The hyperfine ground state of an organic triplet with 14 nuclei

A spin 1, S₁, has H = Σ A S₁·I (model values, MHz) with 4 × ¹³C (I = 1/2, A = 50), 1 × ¹³C (I = 1/2, A = 30), 1 × ¹⁴N (I = 1, A = 24), 1 × ¹³C (I = 1/2, A = 20), 2 × ¹⁴N (I = 1, A = 10), 4 × ¹³C (I = 1/2, A = 8) and 1 × ¹³C (I = 1/2, A = −3). Bound the lowest energy E₀.

Bounds are rounded outwards (lower ones down, upper ones up), term by term in the sums for δ. Errors come from the printed bounds.

E₀ is at least the sum of the minima of H's parts, and for spins a ≤ b a dot product lies between −a(b+1) and ab. Nucleus by nucleus, E₀ ≥ −4×50×(1/2)×(1 + 1) − 30×(1/2)×(1 + 1) − 24×1×(1 + 1) − 20×(1/2)×(1 + 1) − 2×10×1×(1 + 1) − 4×8×(1/2)×(1 + 1) − 3×1×(1/2) = −371.5.

Call the groups' total spins S₂ to S₈. A star of bonds has no sign problem, so by Perron–Frobenius the ground state has each at its largest size, K = 4×1/2 = 2 for S₂, 1/2 for S₃, 1 for S₄, 1/2 for S₅, 2×1 = 2 for S₆, 4×1/2 = 2 for S₇ and 1/2 for S₈. Lieb–Mattis gives its total spin, S = |2 + 1/2 + 1 + 1/2 + 2 + 2 − 1/2 − 1| = 13/2. The collinear state gives E₀ ≤ −1×(50×2 + 30×1/2 + 24×1 + 20×1/2 + 10×2 + 8×2 + 3×1/2) = −186.5, and group by group E₀ ≥ −50×1×(2 + 1) − 30×(1/2)×(1 + 1) − 24×1×(1 + 1) − 20×(1/2)×(1 + 1) − 10×1×(2 + 1) − 8×1×(2 + 1) − 3×1×(1/2) = −303.5.

Slice the couplings into nested layers, each with one coupling to a sum of spins S(…):
  20 S₁·S₂ ≥ −20×1×(2 + 1) = −60
  6 S₁·S(2,3) ≥ −6×1×(5/2 + 1) = −21
  4 S₁·S(2,3,4) ≥ −4×1×(7/2 + 1) = −18
  10 S₁·S(2,3,4,5) ≥ −10×1×(4 + 1) = −50
  2 S₁·S(2…6) ≥ −2×1×(6 + 1) = −14
  8 S₁·S(2…7) ≥ −8×1×(8 + 1) = −72
  −3 S₁·S₈ ≥ −3×1×(1/2) = −1.5
So E₀ ≥ −236.5.

The negative couplings give at least −1.5, and the positive ones can be treated better. Split S₁ into 2 spins 1/2, and minimize each alone. For spin 1/2 and A > 0 the ground state has every group up and the central spin down, mixed with single flip-flops. Its energy is −ΣAK/2 − δ, where the secular equation reads δ = Σ A²K/(2ΣAK + 2δ − A). Here 2ΣAK = 370 and A²K = 50²×2 = 5000, 30²×1/2 = 450, 24²×1 = 576, 20²×1/2 = 200, 10²×2 = 200, 8²×2 = 128. The right side falls with δ, so upper and lower bounds alternate, starting from half the largest A:
  δ ≤ 25 gives δ ≥ 5000/370 + 450/390 + 576/396 + 200/400 + 200/410 + 128/412 ≥ 13.51 + 1.15 + 1.45 + 0.5 + 0.48 + 0.31 = 17.4
  δ ≥ 17.4 gives δ ≤ 5000/354.8 + 450/374.8 + 576/380.8 + 200/384.8 + 200/394.8 + 128/396.8 ≤ 14.1 + 1.21 + 1.52 + 0.52 + 0.51 + 0.33 = 18.19
  δ ≤ 18.19 gives δ ≥ 5000/356.38 + 450/376.38 + 576/382.38 + 200/386.38 + 200/396.38 + 128/398.38 ≥ 14.029 + 1.195 + 1.506 + 0.517 + 0.504 + 0.321 = 18.072
  δ ≥ 18.072 gives δ ≤ 5000/356.144 + 450/376.144 + 576/382.144 + 200/386.144 + 200/396.144 + 128/398.144 ≤ 14.04 + 1.197 + 1.508 + 0.518 + 0.505 + 0.322 = 18.09
So E₀ ≥ −1.5 − 2×(370/4 + 18.09) = −222.68.

From above, couple spins of sizes a and b to c (a ⊗ b → c), step by step. In a coupled state Sᵢ acts as gᵢS(X) (projection theorem), with g = 1 at first. Joining X to Y adds the energy G times the product S(X)·S(Y), where G = Σ A gᵢgⱼ over the bonds between them:
  Align S(2,3,4,5) to 4: g = 1/8 for spin 1/2, 1/4 for spin 1 and 1/2 for spin 2.
  Align S(6,7) to 4: g = 1/2.
  S₁ with S(2,3,4,5), 1 ⊗ 4 → 3: product (12 − 2 − 20)/2 = −5, G = 50×(1/2) + 30×(1/8) + 24×(1/4) + 20×(1/8) = 37.25, energy −186.25; g scales by (2 − 5)/12 = −1/4 and 5/4.
  S(1…5) with S(6,7), 3 ⊗ 4 → 7: product (56 − 12 − 20)/2 = 12, G = 10×(−1/4)×(1/2) + 8×(−1/4)×(1/2) = −2.25, energy −27; g scales by (12 + 12)/56 = 3/7 and 4/7.
  S(1…7) with S₈, 7 ⊗ 1/2 → 13/2: product (48.75 − 56 − 0.75)/2 = −4, G = −3×(−3/28) = 9/28, energy −9/7.
So E₀ ≤ −186.25 − 27 − 9/7 = −6007/28, with S = 13/2.

Diagonalizing 94 states certifies −221.71 ≤ E₀ ≤ −221.70 MHz. Measured from the upper end, and relative to the 35.2 that it gains below the collinear state, the errors are 426% for nuclei, 232% for groups, 42% for layers, 2.8% for δ and 20% for the coupled state. At total Sᶻ = 13/2, ⟨Sᶻ⟩ ≈ −0.801 for S₁, 1.834 for S₂, 0.481 for S₃, 0.972 for S₄, 0.489 for S₅, 1.977 for S₆, 1.981 for S₇ and −0.433 for S₈.